Is there a gap in a qubit chain with the move 010 ↔ 100?

Each site of an infinite chain has the states |0⟩, |1⟩, and H = Σhᵢ, where hᵢ acts on 3 consecutive sites as P₁ + (1/2)P₂, with orthogonal projectors on
P₁: |010⟩ − |100⟩
P₂: the span of |001⟩, |110⟩
Bound Δ, the infimum of the positive spectrum over all finite defects and domain walls between zero-energy states.

All bounds are rounded outwards (lower ones down, upper ones up). The percentage width comes from the printed bounds, as does the percentage after “at least”, which is rounded down.

The moves conserve the count N(1). Up to period 3, the repeating patterns on which no term acts are 0 and 1.

Upper bounds. H maps a finite defect in such patterns only to other shapes and positions of it, and any positive level among these is at least Δ. A search of hundreds of defects for low levels gave these examples:
- …000 11010 111… and …000 11100 111… form a closed class, which stays in place. On it 2H = [[3,−1], [−1,4]]. Here the lowest level is (7 − √5)/4 ≤ 1.191.
- …111 00 111… and …111 010 111… form a closed class, which stays in place. On it 2H = [[3,−1], [−1,2]]. Here the lowest level is (5 − √5)/4 ≤ 0.6910.
- …000 111… cannot move. On it H = 1/2.

On 4 sites, h₁+h₂ splits the strings on which it acts into connected classes:
0001 (and 4 more with this spectrum): 1/2
0010 0100 1000: [[2,−1,0], [−1,2,−1], [0,−1,1]]/2, characteristic polynomial 8x³ − 20x² + 12x − 1, eigenvalues 0.0990, 0.777, 1.62
0101 1001 (and 1 more with this spectrum): [[1,−1], [−1,2]]/2, characteristic polynomial 4x² − 6x + 1, eigenvalues (3 − √5)/4, (3 + √5)/4

On 5 sites, h₁+h₂+h₃ has these classes:
00001 (and 8 more with this spectrum): 1/2
00010 00100 01000 10000: [[2,−1,0,0], [−1,3,−1,0], [0,−1,2,−1], [0,0,−1,1]]/2, characteristic polynomial 16x⁴ − 64x³ + 80x² − 34x + 3, eigenvalues 0.118, 0.653, 1.20, 2.03
00101 01001 10001: [[2,−1,0], [−1,3,−1], [0,−1,2]]/2, eigenvalues 1/2, 1, 2
00110: 1
01010 01100 10010 10100 11000: [[2,−1,−1,0,0], [−1,2,0,0,0], [−1,0,3,−1,0], [0,0,−1,2,−1], [0,0,0,−1,2]]/2, characteristic polynomial (2x − 1)(2x − 3)(8x³ − 28x² + 26x − 5), eigenvalues 0.259, 1/2, 1.16, 3/2, …
01011 10011: [[1,−1], [−1,2]]/2, characteristic polynomial 4x² − 6x + 1, eigenvalues (3 − √5)/4, (3 + √5)/4
10101 11001: [[1,−1], [−1,3]]/2, characteristic polynomial 2x² − 4x + 1, eigenvalues (2 − √2)/2, (2 + √2)/2
11010 11100: [[2,−1], [−1,2]]/2, eigenvalues 1/2, 3/2

A short certificate, checked exactly, is M = 0.4{h₂,h₃} + 0.6{h₃,h₄} + 0.3{h₁,h₃} + 0.7{h₂,h₄} + {h₁,h₄} + ΣᵢΣ_P aᵢ(P) g(P) Pᵢ ≥ 0, where h = Σg(P) P:
projector | g | a₁, a₂, a₃, a₄ | g − Σa
P₁ | 1 | 0.01, 0.2, 0.3, 0.13 | 0.36
P₂ | 1/2 | 0.1, 0.02, 0.01, 0.01 | 0.36
The anticommutators have total weight 1 at each distance up to 3, as in H², and farther terms commute and have products ≥ 0. So the translates of M add up to at most H² − 0.36H, and Δ ≥ 0.36.

Lower bounds. Let εₘ be the least nonzero level of m consecutive terms with open ends. Terms more than 2 apart commute, so their products are ≥ 0, and ‖h‖ ≤ 1. Squaring the block and adding its translates, as Knabe did, then gives Δ ≥ (mεₘ − 2²)/(m − 2), which no length below makes positive. More flexibly, a semidefinite program makes Σᵢⱼhᵢhⱼ/(m − |i − j|) − γΣhᵢ/m + Y⊗1 − 1⊗Y ≥ 0 on the block, where Y acts on the excited states of m − 1 terms, within each class of strings that they connect. Over all translates Y cancels and only distant products are missing, so H² ≥ γH and Δ ≥ γ.
m | largest matrix | εₘ ≥ | in the class of | unknowns in Y | γ | seconds
3 | 5 | 0.1179 | 00010 | 17 | 0.375 | 0.08
4 | 9 | 0.1217 | 000010 | 50 | 0.499999 | 0.1
5 | 14 | 0.1224 | 0000010 | – | not run | 0.04
6 | 28 | 0.1225 | 00000010 | – | not run | 0.07
7 | 48 | 0.1225 | 000000010 | – | not run | 0.1
8 | 90 | 0.1225 | 0000000010 | – | not run | 0.2
9 | 165 | 0.1225 | 00000000010 | – | not run | 0.4

What mattered at m = 4. Each version of that inequality is limited by a worst block state (uncertified), whose products at distance 0, 1, … add up to about the best γ, in units of its energy. With Y = 0 it has 38, 55, 7, <1% of its energy on successive terms, whereas Y forces equal shares.
version | % of its energy in the leading parts of h | products by distance | γ
Y = 0 | P₁: 78, P₂: 22 | 0.892, −1.147, 0.220, ≈0 | none
no products beyond distance 2 | P₂: 74, P₁: 26 | 0.628, −0.068, −0.117 | 0.443
full | P₂: 100 | 0.500, ≈0, ≈0, ≈0 | 0.499999

So 0.499999 ≤ Δ ≤ 1/2, a width of under 0.001% of the upper bound. The level ε₉ ≤ 0.1226, with 40, 49, 9, 2, <1, <1, ≈0, ≈0, ≈0% of its energy on successive terms, lies at least 75% below Δ: the ends put it inside the bulk gap.